4 bosons with linear and harmonic forces in 3D

In the 3D continuum (ħ = 1), 4 bosons have H = Σ pᵢ²/2 + Σ (rᵢⱼ + rᵢⱼ²/10), with 6 pairs. Bound the lowest energy E at zero total momentum.

Final and intermediate bounds are rounded outwards (lower ones down, upper ones up), with their coefficients rounded in the safe direction. Gaps come from the printed numbers.

1. Hall and Post's identity. At zero total momentum Σ pᵢ² = Σ (pᵢ − pⱼ)²/4, so H is 1/2 of a sum over pairs of h = −∇² + 2r + r²/5.

2. A Coulomb envelope. Positive powers of r are convex in 1/r, so they lie above their tangents, and −∇² − g/r ≥ −g²/(2ℓ + 2)² at angular momentum ℓ.
Touching at r = 0.94, h ≥ −∇² + 4.29016 − 2.0994336/r ≥ 4.29016 − 2.0994336²/4 ≥ 3.1882.
So E ≥ 3·3.1882 ≥ 9.564.

3. Local energies. If φu > 0 and Q = r(h − ε)(φu)/φ ≥ 0, then h ≥ ε at that angular momentum, by Barta's inequality. The polynomial u is the series solution of Q = 0, cut off and rounded down.
ε = 3.83, φ = exp(−1.2r − 0.17r²): Q = −ru″ − (2 − 2.4r − 0.68r²)u′ + (2.4 − 4.25r + 1.184r² + 0.0844r³)u.
Then u = 1 + 1.2r gives Q ≥ 1.51r − 3.1r² + 1.50r³ + 0.101r⁴ ≥ r(r − 0.944)²(1.690 + 0.101r), term by term.
ε = 3.95, φ = exp(−1.7r − 0.17r²): Q = −ru″ − (2 − 3.4r − 0.68r²)u′ + (3.4 − 5.82r + 0.844r² + 0.0844r³)u.
Then u = 1 + 1.7r + 0.95r² gives Q ≥ 0.04r + 1.79r² − 2.72r³ + 0.945r⁴ + 0.0801r⁵ ≥ r²(r − 1.25)²(1.145 + 0.0801r), term by term.
ε = 4.00, φ = exp(−2r − 0.17r²): Q = −ru″ − (2 − 4r − 0.68r²)u′ + (4 − 6.98r + 0.64r² + 0.0844r³)u.
Then u = 1 + 2r + 1.5r² + 0.50r³ gives Q ≥ 0.02r + 0.04r² + 0.934r³ − 1.35r⁴ + 0.446r⁵ + 0.0422r⁶ ≥ r³(r − 1.29)²(0.5548 + 0.0422r), term by term.
ε = 4.026, φ = exp(−2.2r − 0.17r²): Q = −ru″ − (2 − 4.4r − 0.68r²)u′ + (4.4 − 7.846r + 0.504r² + 0.0844r³)u.
Then u = 1 + 2.2r + 1.919r² + 0.8391r³ + 0.1757r⁴ gives Q ≥ 0.0004r² + 0.000726r³ + 0.14644r⁴ − 0.31577r⁵ + 0.15937r⁶ + 0.014829r⁷ ≥ r⁴(r − 0.883)²(0.1855 + 0.014829r), term by term.
The first polynomial gives E ≥ 3·3.83 = 11.49, and the last E ≥ 3·4.026 = 12.078.

4. A trial state. With all 4 in exp(−r²/2), the relative motion has the oscillator energy 9/2, half of it kinetic, and Σ⟨rᵢⱼ⟩ = 6·2√(2/π) ≤ 9.5747 and Σ⟨rᵢⱼ²⟩ = 6·3 = 18.

5. The upper bound. Stretching that state by t gives ⟨H⟩ ≤ 9/(4t²) + 9.5747t + 1.8t². At t = 0.72, E ≤ 12.168.

Result: 12.078 ≤ E ≤ 12.168. Relative to the trial state's kinetic energy, (9/4)/0.72² ≈ 4.34, the gaps are 60.0% (Coulomb envelope), 15.6% (first polynomial) and 2.1% (last polynomial). The pair's numerical solution, which guided each ε, would give 12.145 (uncertified).

Second case. 4 bosons have H = Σ pᵢ²/2 + Σ (rᵢⱼ + rᵢⱼ²), with 6 pairs.

1. Hall and Post's identity. At zero total momentum Σ pᵢ² = Σ (pᵢ − pⱼ)²/4, so H is 1/2 of a sum over pairs of h = −∇² + 2r + 2r².

2. A Coulomb envelope.
Touching at r = 0.74, h ≥ −∇² + 6.2456 − 2.716096/r ≥ 6.2456 − 2.716096²/4 ≥ 4.4013.
So E ≥ 3·4.4013 ≥ 13.203.

3. Local energies.
ε = 5.87, φ = exp(−1.1r − 0.56r²): Q = −ru″ − (2 − 2.2r − 2.24r²)u′ + (2.2 − 3.72r − 0.464r² + 0.7456r³)u.
Then u = 1 + 1.1r gives Q ≥ 1.12r − 2.10r² + 0.235r³ + 0.820r⁴ ≥ r(r − 0.834)²(1.602 + 0.820r), term by term.
ε = 5.97, φ = exp(−1.5r − 0.56r²): Q = −ru″ − (2 − 3r − 2.24r²)u′ + (3 − 4.86r − 1.36r² + 0.7456r³)u.
Then u = 1 + 1.5r + 0.69r² gives Q ≥ 0.92r² − 1.56r³ + 0.18r⁴ + 0.514r⁵ ≥ r²(r − 0.90)²(1.10 + 0.514r), term by term.
ε = 6.00, φ = exp(−1.8r − 0.56r²): Q = −ru″ − (2 − 3.6r − 2.24r²)u′ + (3.6 − 5.88r − 2.032r² + 0.7456r³)u.
Then u = 1 + 1.8r + 1.18r² + 0.346r³ gives Q ≥ 0.008r² + 0.4184r³ − 0.7651r⁴ + 0.1767r⁵ + 0.2579r⁶ ≥ r³(r − 0.80)²(0.589 + 0.2579r), term by term.
ε = 6.020, φ = exp(−2.2r − 0.56r²): Q = −ru″ − (2 − 4.4r − 2.24r²)u′ + (4.4 − 7.5r − 2.928r² + 0.7456r³)u.
Then u = 1 + 2.2r + 1.976r² + 0.9652r³ + 0.2662r⁴ gives Q ≥ 0.004r + 0.0008r² + 0.95813r⁴ − 0.96415r⁵ − 0.059781r⁶ + 0.19847r⁷ ≥ r⁴(r − 1.38)²(0.4879 + 0.19847r), term by term.
The first polynomial gives E ≥ 3·5.87 = 17.61, and the last E ≥ 3·6.020 = 18.06.

4. A trial state. As in the last case.

5. The upper bound. Stretching that state by t gives ⟨H⟩ ≤ 9/(4t²) + 9.5747t + 18t². At t = 0.54, E ≤ 18.136.

Result: 18.06 ≤ E ≤ 18.136. Relative to the trial state's kinetic energy, (9/4)/0.54² ≈ 7.72, the gaps are 63.9% (Coulomb envelope), 6.8% (first polynomial) and 0.98% (last polynomial). The pair's numerical solution would give 18.128 (uncertified).